13 particles with the Coulomb repulsion 1/r in a periodic 2D cell

13 identical classical particles lie in a periodic cell of area 13, which is a √3 : 2 rectangle. They and their images interact by v(r) = 1/r, in a uniform neutralizing background. Enclose e₀, the least value of the energy per particle e.

Bounds, including those on the frustration, are rounded outwards (lower ones down, upper ones up) after allowing for numerical error, which can move even a round value. Gaps come from the printed bounds.

The edges are 3.355, 3.874, and the wave exp(2πik·x) with indices (n₁ n₂) has k² = q/45.033, where q = 4n₁² + 3n₂². Take Ewald's split v = s + w with s = erfc(√π r)/r, and let a hat denote the Fourier transform. Then e = b + ½ Σ s(r) + ½ Σ m ŵ(k). The first sum is over a particle's partners and images, averaged over particles, and the second over k ≠ 0, with m = |Σ exp(2πik·x)|²/169. The constant is b = [−ŝ(0) − w(0)]/2 = −2. Both sums are nonnegative, so e₀ ≥ −2.0001.

A Bravais lattice fits if its reciprocal basis has integer indices with determinant ±13. The best found are:
basis | q | first three r (partners) | ½ Σ s | ½ Σ m ŵ | e, at most
(2 −3) (3 2) | 43, 48 | 0.977 (2), 1.032 (2), 1.324 (2) | 0.0248 | 0.0248 | −1.9504
(3 −1) (1 4) | 39, 52 | 0.931 (2), 1.075 (2), 1.422 (4) | 0.02823 | 0.02823 | −1.9435
(1 3) (4 −1) | 31, 67 | 0.83 (2), 1.22 (2), 1.366 (2) | 0.04761 | 0.04761 | −1.9047
(2 −1) (3 5) | 19, 111 | 0.65 (2), 1.299 (2), 1.57 (2) | 0.1603 | 0.1603 | −1.679
The best of 304 numerical descents is lower by 0.0011. A particle's nearest partners average 0.31 at 0.94, 0.31 at 0.97, 2.31 at 0.99–1.02, 0.31 at 1.05, 0.31 at 1.09 and 0.46 at 1.10, and its verified energy gives e₀ ≤ −1.9515.

Following Delsarte and Yudin, move a function g(x) = Σ g_k cos(2πk·x)/13 from the first sum to the second. Both stay nonnegative if g lies below s summed over images and g_k ≥ −ŵ(k), and the bound rises by [g₀ − g(0)]/2. Linear programs find g, and Taylor bounds on boxes prove the inequality. Gaps are relative to the 0.0485 between b and the upper bound. Unused waves have g_k = 0, so their ½ Σ m ŵ is dropped, which is listed for the best trial on the same scale. The relaxed (dual) optimum can give an unused wave an impossible m ≤ −0.002, and the first with k² < 5.5 is named.
q up to | waves | lower bound | gap | dropped | violated | seconds
12 | 10 | −1.9950 | 90% | 50% | m(1 2) = −0.44 | 0.2
28 | 26 | −1.9820 | 63% | 48% | m(1 3) = −0.17 | 0.1
48 | 46 | −1.9699 | 38% | 4.5% | m(4 0) = −0.32 | 0.3
100 | 88 | −1.9591 | 16% | 0.11% | m(5 1) = −0.19 | 0.3
151 | 142 | −1.9577 | 13% | under 0.1% | m(6 2) = −0.12 | 0.4
223 | 206 | −1.9577 | 13% | under 0.1% | m(3 8) = −0.12 | 0.4
So −1.9577 ≤ e₀ ≤ −1.9515.

Some waves of the best certificate, with m averaged over those related by symmetry (uncertified; 0 means zero within the solvers' tolerance):
indices | number | q | k | ŵ | ŵ + g_k | m, relaxed | m, trial
(0 1) | 2 | 3 | 0.258 | 2.01 | 2.07 | 0 | 7×10⁻⁷
(1 0) | 2 | 4 | 0.298 | 1.53 | 1.58 | 0 | 2×10⁻⁶
(1 1) | 4 | 7 | 0.394 | 0.819 | 0.852 | 0 | 0.0002
(1 2) | 4 | 16 | 0.596 | 0.227 | 0.223 | 0 | 7×10⁻⁷
(2 1) | 4 | 19 | 0.650 | 0.159 | 0.147 | 0 | 0.0032
(0 3) | 2 | 27 | 0.774 | 0.0675 | 0.0553 | 0 | 1×10⁻⁵
(2 2) | 4 | 28 | 0.789 | 0.0610 | 0.0405 | 0 | 0.00056
(1 3) | 4 | 31 | 0.830 | 0.0453 | 0.0287 | 0 | 0.0022
(3 0) | 2 | 36 | 0.894 | 0.0280 | 0.00675 | 0 | 2×10⁻⁶
(3 1) | 4 | 39 | 0.931 | 0.0211 | 0.0035 | 0 | 3×10⁻⁵
(2 3) | 4 | 43 | 0.977 | 0.0146 | 0 | 0.0041 | 0.26
(0 4) | 2 | 48 | 1.032 | 0.00935 | 0 | 0.52 | 0.19
(3 2) | 4 | 48 | 1.032 | 0.00935 | 0 | 0.67 | 0.60
(1 4) | 4 | 52 | 1.075 | 0.00658 | 0 | 0.15 | 0.10
(3 3) | 4 | 63 | 1.183 | 0.00256 | 0 | 0.14 | 0.020
(2 4) | 4 | 64 | 1.192 | 0.00235 | 0 | 0.058 | 0.0019
(4 0) | 2 | 64 | 1.192 | 0.00235 | 0 | 0.14 | 1×10⁻⁵
(4 1) | 4 | 67 | 1.220 | 0.00183 | 0 | 0.0099 | 0.0074
(0 5) | 2 | 75 | 1.291 | 0.000943 | 0 | 0.18 | 0.039
(4 2) | 4 | 76 | 1.299 | 0.000869 | 0 | 0.12 | 0.13
(5 1) | 4 | 103 | 1.512 | 9.93×10⁻⁵ | 0.0038 | 0 | 0.22
Over all waves, and from unrounded values, the trial's ½ Σ (ŵ + g_k) m is 76% of the gap, with 28% from (5 1), and its pairs' s − g is the rest.

The infinite triangular crystal has e = −1.96052. This cell provably frustrates it, by between 0.0028 and 0.0091 per particle.